Is there a gap in a qutrit chain with the moves 11 ↔ 20 and 12 ↔ 21?

Each site of an infinite chain has the states |0⟩, |1⟩, |2⟩, and H = Σhᵢ, where hᵢ acts on 2 consecutive sites as P₁ + 3P₂ + (1/2)P₃, with orthogonal projectors on
P₁: 2|11⟩ − |20⟩
P₂: 2|12⟩ − 3|21⟩
P₃: the span of |02⟩, |10⟩, |22⟩
Bound Δ, the infimum of the positive spectrum over all finite defects and domain walls between zero-energy states.

All bounds are rounded outwards (lower ones down, upper ones up). The percentage width comes from the printed bounds, as does the percentage after “at least”, which is rounded down.

The moves conserve the count N(1) + 2N(2). Up to period 3, the repeating pattern on which no term acts is 0.

Upper bounds. H maps a finite defect in such patterns only to other shapes and positions of it, and any positive level among these is at least Δ. A search of hundreds of defects for low levels gave these examples:
- …000 102 000… and …000 1011 000… form a closed class, which stays in place. On it 5H = [[6,−2], [−2,9]]. Here the lowest level is 1.
- …000 1 000… cannot move. On it H = 1/2.
- …000 12 000…, …000 21 000…, …000 111 000… and …000 201 000… form a closed class, which stays in place. On it 130H = [[146,−180,−52,0], [−180,400,0,0], [−52,0,273,−52], [0,0,−52,156]]. Here the lowest level is at most 0.325694, a root of 650x⁴ − 4875x³ + 11439x² − 9298x + 1976.

On 3 sites, h₁+h₂ splits the strings on which it acts into connected classes:
002 (and 3 more with this spectrum): 1/2
011 020: [[8,−4], [−4,7]]/10, characteristic polynomial 10x² − 15x + 4, eigenvalues (15 − √65)/20, (15 + √65)/20
012 021: [[24,−36], [−36,67]]/26, characteristic polynomial 26x² − 91x + 12, eigenvalues (91 − √7033)/52, (91 + √7033)/52
022 (and 2 more with this spectrum): 1
110 200: [[13,−4], [−4,2]]/10, characteristic polynomial 10x² − 15x + 1, eigenvalues (15 − √185)/20, (15 + √185)/20
111 120 201 210: [[208,−52,−52,0], [−52,146,0,−180], [−52,0,26,0], [0,−180,0,335]]/130, characteristic polynomial 650x⁴ − 3575x³ + 4964x² − 1239x + 48, eigenvalues 0.0475, 0.258, 1.76, 3.44
112 121 202 211 220: [[224,−180,−52,0,0], [−180,390,0,−180,0], [−52,0,91,0,0], [0,−180,0,374,−52], [0,0,0,−52,91]]/130, eigenvalues 0.290, 0.614, 0.940, 2.44, …
122 212 221: [[37,−36,0], [−36,78,−36], [0,−36,67]]/26, characteristic polynomial 676x³ − 4732x² + 7999x − 2253, eigenvalues 0.351, 2.08, 4.57

A short certificate, checked exactly, is M = 0.49{h₁,h₂} + 0.51{h₂,h₃} + {h₁,h₃} + ΣᵢΣ_P aᵢ(P) g(P) Pᵢ ≥ 0, where h = Σg(P) P:
projector | g | a₁, a₂, a₃ | g − Σa
P₁ | 1 | 0.32, 0.35, 0.18 | 0.15
P₂ | 3 | 0.83, 1.14, 0.88 | 0.15
P₃ | 1/2 | 0.02, 0.31, 0.02 | 0.15
The anticommutators have total weight 1 at each distance up to 2, as in H², and farther terms commute and have products ≥ 0. So the translates of M add up to at most H² − 0.15H, and Δ ≥ 0.15.

Lower bounds. Let εₘ be the least nonzero level of m consecutive terms with open ends. Terms more than 1 apart commute, so their products are ≥ 0, and ‖h‖ ≤ 3. Squaring the block and adding its translates, as Knabe did, then gives Δ ≥ (mεₘ − 3)/(m − 1), which no length below makes positive. More flexibly, a semidefinite program makes Σᵢⱼhᵢhⱼ/(m − |i − j|) − γΣhᵢ/m + Y⊗1 − 1⊗Y ≥ 0 on the block, where Y acts on the excited states of m − 1 terms, within each class of strings that they connect. Over all translates Y cancels and only distant products are missing, so H² ≥ γH and Δ ≥ γ.
m | largest matrix | εₘ ≥ | in the class of | unknowns in Y | γ | seconds
2 | 5 | 0.0474 | 111 | 5 | fails (≈ −0.70) | 0.03
3 | 12 | 0.0699 | 1100 | 47 | 0.292 | 0.09
4 | 30 | 0.0699 | 11000 | 256 | 0.325693 | 0.3
5 | 76 | 0.0699 | 110000 | – | not run | 0.1
6 | 196 | 0.0699 | 1100000 | – | not run | 0.3

What mattered at m = 4. Each version of that inequality is limited by a worst block state (uncertified), whose products at distance 0, 1, … add up to about the best γ, in units of its energy. With Y = 0 it has 36, 64, ≈0, ≈0% of its energy on successive terms (averaged over degenerate states), whereas Y forces equal shares.
version | % of its energy in the leading parts of h | products by distance | γ
Y = 0 | P₃: 64, P₁: 36 | 0.679, −0.809, ≈0, ≈0 | none
no products beyond distance 1 | P₃: 72, P₁: 18, P₂: 10 | 0.846, −0.912 | none
full | P₃: 69, P₁: 18, P₂: 13 | 0.912, −0.963, 0.362, 0.015 | 0.325693

So 0.325693 ≤ Δ ≤ 0.325694, a width of under 0.001% of the upper bound. The level ε₆ ≤ 0.0700, with 32, 68, ≈0, ≈0, ≈0, ≈0% of its energy on successive terms (averaged over its degenerate states), lies at least 78% below Δ: the ends put it inside the bulk gap.